Moment hierarchy for the transverse-field Ising ferromagnet on the rhombus-decorated face-centred cubic lattice, h = 3

Spins 1/2 with Pauli matrices X, Y, Z sit on the infinite face-centred cubic lattice with every bond replaced by two paths of two bonds. Its 3D cell has 13 sites (A, B1 to B12), and B1(0,−1,−1) is B1 shifted by (0,−1,−1) cells. Each cell's 24 bonds are equivalent, with J = −1: A–B1, A–B1(0,−1,−1), A–B2, A–B2(0,1,1), A–B3, A–B3(−1,0,−1), A–B4, A–B4(1,−1,0), A–B5, A–B5(0,0,1), A–B6, A–B6(−1,1,0), A–B7, A–B7(1,0,0), A–B8, A–B8(0,1,0), A–B9, A–B9(0,1,0), A–B10, A–B10(0,0,−1), A–B11, A–B11(1,0,1), A–B12, A–B12(−1,0,0).
H = Σ J ZᵢZⱼ − h Σ Xᵢ counts each bond once, with h = 3. Bound the ground-state energy per site, e.

Bounds and proved ranges are rounded outwards (lower ends down, upper ends up). Gaps and percentages come from the printed numbers.

Let z be the mean of ⟨ZZ⟩ over the bonds and x(A), x(B) those of ⟨X⟩ over each letter's sites. Then e = −(24/13)z − (3/13)x(A) − (36/13)x(B). Squares give a first bound. Products are symmetrized, so that anticommuting strings cancel, and a string outside H is bounded by ±1.
Call A site 0 and B1, B2, B3, B4, B5, B6, B7, B8, B9, B10, B11, B12, B5(0,0,1), B7(1,0,0), B8(0,1,0), B9(0,1,0), B10(0,0,−1), B12(−1,0,0), B1(0,−1,−1), B2(0,1,1), B3(−1,0,−1), B4(1,−1,0), B6(−1,1,0), B11(1,0,1) sites 1 to 24, with T₁ = Z₀Z₁+Z₀Z₂+Z₀Z₃+Z₀Z₄+Z₀Z₅+Z₀Z₆+Z₀Z₇+Z₀Z₈+Z₀Z₉+Z₀Z₁₀+Z₀Z₁₁+Z₀Z₁₂+Z₀Z₁₃+Z₀Z₁₄+Z₀Z₁₅+Z₀Z₁₆+Z₀Z₁₇+Z₀Z₁₈+Z₀Z₁₉+Z₀Z₂₀+Z₀Z₂₁+Z₀Z₂₂+Z₀Z₂₃+Z₀Z₂₄ and T₂ = X₀. For V = −1.17 + 0.03 T₁ + T₂,
  0 ≤ V² = 1.3689 − 0.0702 T₁ − 2.34 T₂ + 0.0009 T₁² + 0.06 T₁T₂ + T₂².
On average T₁ = 24z, T₂ = x(A), T₁² ≤ 576, T₁T₂ = 0 and T₂² = 1, so −1.6848 z − 2.34 x(A) ≥ −2.8873.
Call B1 site 0 and A, A(0,1,1) sites 1 to 2, with T₁ = Z₀Z₁+Z₀Z₂ and T₂ = X₀. For V = −1.17 + 0.31 T₁ + T₂,
  0 ≤ V² = 1.3689 − 0.7254 T₁ − 2.34 T₂ + 0.0961 T₁² + 0.62 T₁T₂ + T₂².
On average T₁ = 2z, T₂ = x(B), T₁² ≤ 4, T₁T₂ = 0 and T₂² = 1, so −1.4508 z − 2.34 x(B) ≥ −2.7533.
Multiplying by 0.0767 and 1.183 and adding gives e ≥ −3.47861 + R, with the remainder R = −0.00064 z − 0.0513 x(A) − 0.00102 x(B) (rounded away from zero). Since z ≤ 1, x(A) ≤ 1 and x(B) ≤ 1, R ≥ −0.05296. So e ≥ −3.5316.

Any state bounds e from above. These repeat a unit along the given cell vectors, perhaps with commuting or disjoint gates on top, so that interval arithmetic can evaluate them on the infinite lattice.
optimized unit | repeated by | e ≤
13 unentangled spins | (1,0,0) (0,1,0) (0,0,1) | −3.3541
13 spins with 24 commuting gates exp(−iθSᶻSᶻ), one a bond, in local axes | (1,0,0) (0,1,0) (0,0,1) | −3.3563
one 13-site cluster | (1,0,0) (0,1,0) (0,0,1) | −3.3552
one 13-site cluster joined by one 4-site gate | (1,0,0) (0,1,0) (0,0,1) | −3.3555

The matrix ⟨P†Q⟩ over any list of operators is positive semidefinite in every state. A ground state averaged over symmetries keeps its energy, so entries can be equated under translations and 96 point operations, and many vanish or coincide by spin symmetries and time reversal. Optimizing over the remaining entries, or moments, is a semidefinite program, whose dual certificate is verified in interval arithmetic. Lists are centred on A and B1, with 1 included, and reach is the sum of an operator's sites' distances from the centre, in bonds. For example, with A, B1, B2, B3 as sites 0 to 3, the matrix's real part includes
P \ Q | Z₀ | Z₁ | Z₂ | Z₃ | iY₀
Z₀ | 1 | z | z | z | x(A)
Z₁ | z | 1 | ⟨Z₁Z₂⟩ | ⟨Z₁Z₃⟩ | 0
Z₂ | z | ⟨Z₁Z₂⟩ | 1 | ⟨Z₂Z₃⟩ | 0
Z₃ | z | ⟨Z₁Z₃⟩ | ⟨Z₂Z₃⟩ | 1 | 0
iY₀ | x(A) | 0 | 0 | 0 | 1

rung | operators added (how many at each centre) | moments | e ≥ | relative gap to −3.3563 | uncertified z, x(A), x(B) | seconds
1 | X, Y, Z to reach 1 (75+9); H's own bond strings to reach 1 (24+2) | 45 | −3.4004 | 1.3% | 0.51, 0.43, 0.85 | <0.1
2 | X, Y, Z to reach 2 (111+144); H's own bond strings to reach 3 (48+48) | 298 | −3.3722 | 0.47% | 0.52, 0.33, 0.84 | 0.4
3 | other Pauli strings on bonds to reach 1 (192+16) | 444 | −3.3603 | 0.12% | 0.52, 0.27, 0.84 | 1
4 | other Pauli strings on bonds to reach 3 (384+384) | 1767 | −3.3592 | 0.086% | 0.52, 0.27, 0.84 | 8

Starting from rung 3's −3.3603, each group of operators is either dropped or extended by one shell, and the extensions' gains were used to choose rung 4:
operators | e ≥ if dropped | next reach (how many) | moments | e ≥ if extended
X, Y, Z | −3.3761 | not run | – | –
H's own bond strings | −3.3603 | 5 (312+92) | 816 | −3.3602
other Pauli strings on bonds | −3.3722 | 3 (384+384) | 1767 | −3.3592
Dropping X, Y, Z costs most, 0.0158 or 395% of that rung's gap. Of the extensions that were run, that of other Pauli strings on bonds gains most, 0.0011 or 28% of that rung's gap.

Rung 4 raises the −3.5316 worked out above to −3.3592, with a separate certificate that isn't printed. So −3.3592 ≤ e ≤ −3.3563, which is 0.0022 to 0.0051 below the unentangled state's −3.3541. Quantum Monte Carlo on 832 sites at temperature 1/10 gives an uncertified −3.3573 ± 0.0009. Minimizing and maximizing a mean under rung 3 and e ≤ −3.3563 bounds it too.
symmetry-averaged mean | rung 4, uncertified | best trial state | proved range
z | 0.521 | 0.527 | 0.474 to 0.566
x(A) | 0.267 | 0.243 | 0.179 to 0.367
x(B) | 0.843 | 0.841 | 0.814 to 0.870
ZZ on A–A(1,0,0) (2 steps) | 0.921 | not run | 0.843 to 0.966
ZZ on A–B1(0,−1,0) (3 steps) | 0.515 | not run | 0.458 to 0.562
ZZ on A–B1(1,0,0) (3 steps) | 0.516 | not run | 0.458 to 0.565

At other values of h, rung 3 and a state with commuting gates, its repeating unit and angles chosen afresh for each row, give these bounds, beside the rung's uncertified means:
h | e ≥ | e ≤ | relative gap | z | x(A) | x(B) | ZZ on A–A(1,0,0)
0 | −1.8462 | −1.8461 | 0.0054% | 1.00 | 0.00 | 0.00 | 1.00
1 | −2.0660 | −2.0658 | 0.0097% | 0.89 | 0.05 | 0.45 | 1.00
2 | −2.6212 | −2.6202 | 0.038% | 0.70 | 0.13 | 0.71 | 0.98
4 | −4.2040 | −4.1933 | 0.26% | 0.36 | 0.48 | 0.92 | 0.74
5 | −5.1205 | −5.1019 | 0.36% | 0.21 | 0.72 | 0.96 | 0.40
7 | −7.0705 | −7.0665 | 0.057% | 0.08 | 0.93 | 0.99 | 0.06